Bosons with density-assisted hopping on the two-leg ladder at filling 1/2

Each site of the infinite two-leg ladder holds any number of bosons, n = b†b. A site has 2 leg bonds and 1 rung bond.
H = −Σ_leg K_ij − Σ_rung K_ij + Σ u_i, with K_ij = b_i†b_j + 0.2b_i†(n_i + n_j)b_j + h.c. and u = (5/2)n(n − 1).
Bound e, the lowest energy per site at mean density ⟨n⟩ = 1/2.

Bounds and percentage ranges are rounded outwards (lower ends down, upper ends up). Gaps and other percentages come from the printed numbers.

Anderson's bound writes H as a sum of overlapping cluster Hamiltonians h, each at least its lowest level. A chemical potential handles the density: replacing u by v = u + 2.2n shifts e by 1.1. Each h conserves N = Σ n, so small N can be diagonalized (levels at or near the minimum are rounded down, to certified floors). For the tail of large N, h is bounded by a sum of one-site floors, since K_ij ≤ κ_i + κ_j with κ = 0.8n + 0.4n².
A leg bond has h = −K₁₂ + (1/3)(v₁ + v₂). On |1, 1⟩, |2, 0⟩ (symmetrized) it is [22/15, −2.4; −2.4, 47/15]. For N = 0…3 the lowest levels are 0, −0.2667, −0.241, 0.224. For whole n the floor is (13/30)n² − 0.9n ≥ 0.6n − 19/15 on each end, so h ≥ 0.6N − 38/15, which is at least −0.1334 from N = 4 on.
A rung bond has the same h as a leg bond.
So e ≥ −1.1 − 0.2667 + 1/2 × (−0.2667) ≥ −1.501.

For the star of bonds around a site, let h be 0.54u + 1.26n at the centre, plus the mean of 0.31u + 0.89n − K over its 2 leg neighbours, plus 0.15u + 0.45n − 0.5K for its rung neighbour. For N = 0…7 the lowest levels are 0, −0.103, −0.1066, −0.006, 0.213, 0.567, 1.056, 1.681. For whole n the floor is 0.75n² − 1.29n ≥ 0.6n − 1.14 on the centre, 0.1875n² − 0.3425n ≥ 0.6n − 1.14 on each of 2 tips and 0.175n² − 0.325n ≥ 0.6n − 1.2 on one tip, so h ≥ 0.6N − 4.62, which is at least 0.18 from N = 8 on. The stars add up to H with u replaced by u + 2.6n, so e ≥ −1.3 − 0.1066 ≥ −1.407.

Trial states bound e from above. The best Gutzwiller product of one-site states that was found has probabilities P(0), P(1), … ≈ 0.559, 0.385, 0.053, 0.003, <0.001, … with |⟨b⟩| = 0.69. From its unrounded amplitudes, on-site energy 0.3122 and hopping −1.6277 give e ≤ −1.315. Products of clusters of 2 sites, holding all the rung bonds, give −1.319. Matrix-product states of bond dimension 2, 4, 8 and 12 give −1.336, −1.342, −1.342 and −1.342.

In the table, a cluster's bonds first have equal weights within a class, each with its share of its ends. Then each u, n and bond gets its own weight. The chemical potential is optimized for every entry. Sectors up to the listed N are certified one by one, on symmetric states, which hold the lowest level by Perron–Frobenius. A double star is a bond and every bond that touches it. 'With all neighbours' adds every adjacent site, and all bonds among them. A ball of radius 2 has the sites within two steps of one, and their bonds. An asterisk means that the tail's floor is reached, so a higher N could do better. Gaps from the reweighted bounds to −1.342 are relative to T = 1.60, the size of the hopping energy in the matrix-product state.
clusters | sites | N ≤ | states in the largest sector | e ≥ (equal) | e ≥ (reweighted) | gap | seconds
bonds | 2, 2 | 24 | 13 | −1.501 | −1.501 | 9.9% | 0.1
stars | 4 | 8 | 95 | −1.407 | −1.407 | 4.1% | 0.1
4-rings | 4 | 8 | 45 | −1.411 | −1.411 | 4.3% | 0.03
double stars | 6, 6 | 12 | 3108 | −1.382 | −1.379 | 2.3% | 0.8
two 4-rings on one bond | 6 | 12 | 1596 | −1.380 | −1.379 | 2.3% | 0.3
bonds with all neighbours | 6, 6 | 12 | 3108 | −1.380 | −1.379 | 2.3% | 0.9
balls of radius 2 | 8 | 15 | 85602 | −1.368 | −1.366* | 1.5% | 16
4-rings with all neighbours | 8 | 19 | 164450 | −1.368 | −1.365 | 1.4% | 44

Once averaged over the lattice's symmetries, a state has the same ⟨n⟩, ⟨u⟩ and ⟨K⟩ throughout each class, and reweighting exploits that. The optimum of the equally weighted 4-rings with all neighbours has these uncertified averages:
part | averages | its best share of the class's u or K
α: 4 sites of degree 3 | ⟨n⟩ = 0.50, ⟨u⟩ = 0.227 | 0.84
β: 4 sites of degree 2 | ⟨n⟩ = 0.50, ⟨u⟩ = 0.208 | 0.16
2 leg bonds α–α | ⟨K⟩ = 1.06 | 0.50
2 rung bonds α–α | ⟨K⟩ = 1.06 | 0.98
4 leg bonds α–β | ⟨K⟩ = 1.06 | 0.50
2 rung bonds β–β | ⟨K⟩ = 1.06 | 0.02
After reweighting, ⟨u⟩ = 0.228 on sites, ⟨K⟩ = 1.06 on leg bonds and ⟨K⟩ = 1.06 on rung bonds. Leaving the weights of n, of u or of the bonds unoptimized gives −1.367, −1.368 or −1.368. With all weights free, also making equivalent sites agree on every P(n) up to n = 4 adds nothing visible. At the reweighted optimum (−1.365) the 8-site cluster has N = 4, and P(n) ≈ 0.545, 0.412, 0.042, 0.001, <0.001, … on a site of degree 3, against 0.549, 0.404, 0.046, 0.001, <0.001, … in the matrix-product state. Thus −1.365 ≤ e ≤ −1.342, and the Gutzwiller bound is too high by 1.6% to 3.2% of T.

With the hopping scaled by s, using reweighted bonds with all neighbours:
s | e ≥ | Gutzwiller e ≤ | its largest |⟨b⟩|
1/4 | −0.278 | −0.231 | 0.59
1/2 | −0.616 | −0.548 | 0.65
3/4 | −0.988 | −0.917 | 0.68
5/4 | −1.780 | −1.728 | 0.70
As e is concave in s, the true hopping energy at s = 1 is at least (−1.78 + 1.342)/0.25 = −1.752 and at most (−1.342 + 0.616)/0.5 = −1.452.